The ground-state spin of Fe₆ as a face-sharing double cubane

All 6 sites are Fe³⁺ (s = 5/2). H = Σ J Sᵢ·Sⱼ over 11 bonds (model values, cm⁻¹):
J = 40 on 1–2, 1–3, 1–4, 1–5, 1–6, 2–3, 2–4, 2–5, 2–6, 3–4, 5–6
Without diagonalizing, which total spin from 0 to 15 has the least energy E(S)? M is the total Sᶻ.

Bounds are rounded outwards (lower ones down, upper ones up). Differences and the percentage come from the printed bounds.

Lieb–Mattis fails on the loop 1–2–3–1, with its 3 antiferromagnetic bonds. A best collinear state turns 3, 4, 5, 6 down and frustrates 1–2, 3–4, 5–6, for an energy −2750 + 2×750 = −1250 and |M| = 5.

S(A) sums the spins on the sites A, and a ⊗ b → c gives the sizes of two spins and of their sum. In a coupled state Sᵢ acts as gᵢS(A) (projection theorem), with g = 1 at first. Joining A to B adds the energy K times the product S(A)·S(B), where K = Σ J gᵢgⱼ over the bonds between them:
  Align S(1,2) to 5: g = 1/2, inner bonds 40×6.25 = 250.
  Align S(3,4,5,6) to 10: g = 1/4, inner bonds 2×40×6.25 = 500.
  S(1,2) with S(3,4,5,6), 5 ⊗ 10 → 5: product (30 − 30 − 110)/2 = −55, K = 8×40×(1/4)×(1/2) = 40, energy −2200.
So min E ≤ 250 + 500 − 2200 = −1450, with S = 5. DMRG finds nothing lower, which leaves E(5) ≤ −1450. Any sector with a lower bound above that is out.

Split H − 206M into solvable pieces, whose minima add up to a lower bound. M′ is a piece's own M:
  8 S₃·S₄ − 40M′ is least at 5/2 ⊗ 5/2 → 4: 8×1.25 − 40×4 = −150; likewise S₅·S₆
  3 S(1,3,4)² − 21M′ is least at spin 5/2: 3×8.75 − 21×(5/2) = −26.25; likewise S(1,5,6)², S(2,3,4)² and S(2,5,6)²
  10 S(1,2,3,4)² − 40M′ is least at spin 1: 10×2 − 40×1 = −20; likewise S(1,2,5,6)²
  14 S(1,2)·S(3,4,5,6) − 84M′ is least at 5 ⊗ 10 → 5: 14×(−55) − 84×5 = −1190
Bonds in several pieces get their full J: 2×20 = 40 on 1–2; 20 + 14 + 6 = 40 on 1–3; 20 + 8 + 2×6 = 40 on 3–4 (and bonds equivalent by symmetry). The pieces' fields total 84 + 2×40 + 2×21 = 206 on every site. Subtract the squares' s(s+1) terms, 1015. The sum is −2×150 − 4×26.25 − 2×20 − 1190 − 1015 = −2650, so at M = S, E(S) ≥ −2650 + 206S. That reaches −1450 at S ≈ 5.83, and excludes S ≥ 6.

A moment bound minimizes ⟨H⟩ requiring only ⟨O†O⟩ ≥ 0 for spin polynomials O of a given degree (at degree 3, scalars and vectors on connected sites), and that S² acts as S(S+1) in the moments used. Optimality adds two facts about a sector's lowest state: ⟨[H, Sᵢ·Sⱼ×Sₖ]⟩ = 0, and ⟨[O, [H, O]]⟩ ≥ 0 for O = Σ c Sᵢ·Sⱼ. Certified bounds on E(S) (costs are for S = 3), with a dash where one wasn't run:
S | multiplets | degree 1 (4 moments, <0.1 s) ≥ | degree 2 (24, <0.1 s) ≥ | + optimality (24, <0.1 s) ≥ | + degree 3 (86, 0.4 s) ≥ | trial ≤
0 | 111 | −1400.1 | – | – | – | –
1 | 315 | −1547.4 | −1372.6 | – | – | –
2 | 475 | −1629.9 | −1422.9 | −1422.9 | −1420.1 | −1409.9
3 | 575 | −1689.9 | −1452.8 | −1452.8 | −1450.1 | −1449.9
4 | 609 | −1729.2 | −1462.0 | −1462.0 | −1460.1 | −1449.9
5 | 581 | −1748.1 | −1450.1 | −1450.1 | −1450.1 | −1450.0
The spins not listed are already excluded.

Degree 1 removes S = 0; degree 2 removes S = 1 and 2; optimality removes none; degree 3 removes none. E(5) is enclosed to 0.1 cm⁻¹ (0.0069% of 1450). The bounds don't decide among S = 3, 4 and 5. The trial energy for S = 3 is within 0.1 cm⁻¹ of that for 5, and E(3) is enclosed to 0.2.